Grand potential of free fermions on the prismatic pentagonal lattice with two types of bond at T = 1/2

The infinite prismatic pentagonal lattice has sites A, B and C in each cell (r₁,r₂). With a bare letter meaning cell 0, the bonds of type 1 are the translates of A–C(0,−1), B–C and C–C(1,0); those of type 2 are the translates of A–B and A–B(−1,0). Spinless fermions hop with the one-particle matrix h, whose elements are −1 on type 1 and −2 on type 2, with site energies 1 on A, B and −1 on C measured from the chemical potential. With Boltzmann's constant 1, bound W = 1/6 − T ln 2 − Ω, where Ω is the grand potential per site.

Bounds are rounded outwards (lower ones down, upper ones up), and the gaps between them come from the printed numbers.

Over h's eigenvalues ε, Ω = ⟨ε⟩/2 − T⟨ln 2cosh(ε/2T)⟩. So W is the mean of g(x) = (1/2) ln cosh(√x) over the spectrum of x = h². As a sum of T ln(1 + x/ν²) over Matsubara frequencies ν, g has derivatives of alternating sign. The largest absolute row sum of h is 6, so x ≤ 36.

Summing the squares in a row of hᵏ gives the diagonal of h²ᵏ.
At A and B, h²: 2×2² + 2×1² = 10; h⁴: 10² + 4×4² + 2×2² + 3×1² = 175; h⁶: 2×34² + 26² + 13² + 2×11² + 2×8² + 2×5² + 6×2² + 5×1² = 3606; h⁸: 175² + 2×108² + 2×100² + 2×38² + 2×28² + 22² + 2×17² + 2×10² + 2×9² + 3×8² + 2×6² + 3×4² + 12×2² + 4×1² = 80197.
At C, h²: 5×1² = 5; h⁴: 5² + 6×2² + 6×1² = 55; h⁶: 2×13² + 2×10² + 9² + 4×5² + 2×3² + 8×2² + 6×1² = 775; h⁸: 55² + 4×38² + 2×32² + 2×16² + 4×10² + 4×9² + 4×6² + 12×4² + 8×2² + 6×1² = 12459.

For k = 0, 1, …, the moments mₖ = ⟨xᵏ⟩ begin 1, 25/3, 135, 7987/3, 172853/3, 3943735/3, 31009973, 2244776545/3. The means of (36 − x)xᵏ begin 83/3, 165, 6593/3, 114679/3, 2278973/3, 16314847.

A Gauss, Radau or Lobatto rule replaces the spectrum by a few weighted nodes with the same moments up to order K, fixing none, one or both ends of x's range as nodes. The others are the roots of a polynomial that is orthogonal under the weight which vanishes at those ends. The rule integrates a Hermite interpolant of g, whose remainder has one sign, so rules with a node at 0 give lower bounds and the others upper bounds.
K = 1: Lobatto gives (83/108) g(0) + (25/108) g(36), so W ≥ 0.614.
   Gauss gives g(25/3), so W ≤ 1.099.
K = 2: Radau gives (118/243) g(0) + (125/243) g(81/5), so W ≥ 0.857.
   Radau gives 0.9211 g(495/83) + (590/7479) g(36) ≈ 0.8090 + 0.2093, so W ≤ 1.019.
K = 3: Lobatto gives 0.4244 g(0) + 0.5462 g(6593/495) + 0.02940 g(36) ≈ 0 + 0.8076 + 0.0780, so W ≥ 0.885.
   Gauss, from the roots of 295x² − 6918x + 17825, gives 0.6932 g(2.947) + 0.30680 g(20.504) ≈ 0.3658 + 0.5883, so W ≤ 0.955.
K = 4: Radau, from the roots of 17825x² − 543295x + 3106648, gives 0.3172 g(0) + 0.47743 g(7.626) + 0.20532 g(22.85) ≈ 0 + 0.4947 + 0.4196, so W ≥ 0.914.
   Radau, from the roots of 151097x² − 3127411x + 6649228, gives 0.6391 g(2.406) + 0.34993 g(18.292) + 0.01096 g(36) ≈ 0.2882 + 0.6271 + 0.0291, so W ≤ 0.945.
K = 5: Lobatto, from the roots of x² − 27.97x + 140.9, gives 0.2919 g(0) + 0.4641 g(6.590) + 0.2401 g(21.38) + 0.003887 g(36) ≈ 0 + 0.436 + 0.472 + 0.010, so W ≥ 0.918.
   Gauss, from the roots of 1478347x³ − 54986523x² + 490461572x − 599851658, gives 0.5085 g(1.449) + 0.3403 g(11.59) + 0.1512 g(24.16) ≈ 0.152 + 0.462 + 0.319, so W ≤ 0.933.

Gaps are relative to the last row's midpoint, W ≈ 0.927, and some odd K are skipped.
K | W ≥ | W ≤ | gap/W
6 | 0.9241 | 0.9307 | 0.71%
7 | 0.9249 | 0.9282 | 0.36%
8 | 0.9262 | 0.9278 | 0.17%
10 | 0.92675 | 0.92716 | 0.044%
12 | 0.92688 | 0.92699 | 0.012%
14 | 0.926917 | 0.926946 | 0.0031%
16 | 0.9269268 | 0.9269343 | 0.00081%
18 | 0.9269292 | 0.9269314 | 0.00024%
20 | 0.92692990 | 0.92693048 | 6.3×10⁻⁵%
These rules and 20 exact moments took 0.2 s. The high-temperature series begins 25/12 − 45/8 + 7987/270 − 2938501/15120 ≈ −168.3, with growing terms. Over a range of T, K = 8 gives:
T | W ≥ | W ≤
2 | 0.453652 | 0.453653
1 | 0.709054 | 0.709076
1/2 | 0.9262 | 0.9278
1/4 | 1.061 | 1.073
1/8 | 1.131 | 1.157

Now reverse the hopping's sign on the B–C and C–C(1,0) bonds.
At A and B, h²: 2×2² + 2×1² = 10; h⁴: 10² + 4×4² + 2×2² + 3×1² = 175; h⁶: 2×34² + 26² + 3×13² + 2×8² + 2×4² + 2×3² + 6×2² + 5×1² = 3702.
At C, h²: 5×1² = 5; h⁴: 5² + 6×2² + 6×1² = 55; h⁶: 2×13² + 2×10² + 9² + 4×4² + 6×3² + 8×2² + 6×1² = 775.
The moments become 1, 25/3, 135, 8179/3, 186421/3, 4538935/3, …, first differing at m₃. With the same K for both models, it takes K = 8 to prove that this raises Ω, by W ≤ 0.9250 against the old bound, W ≥ 0.9262.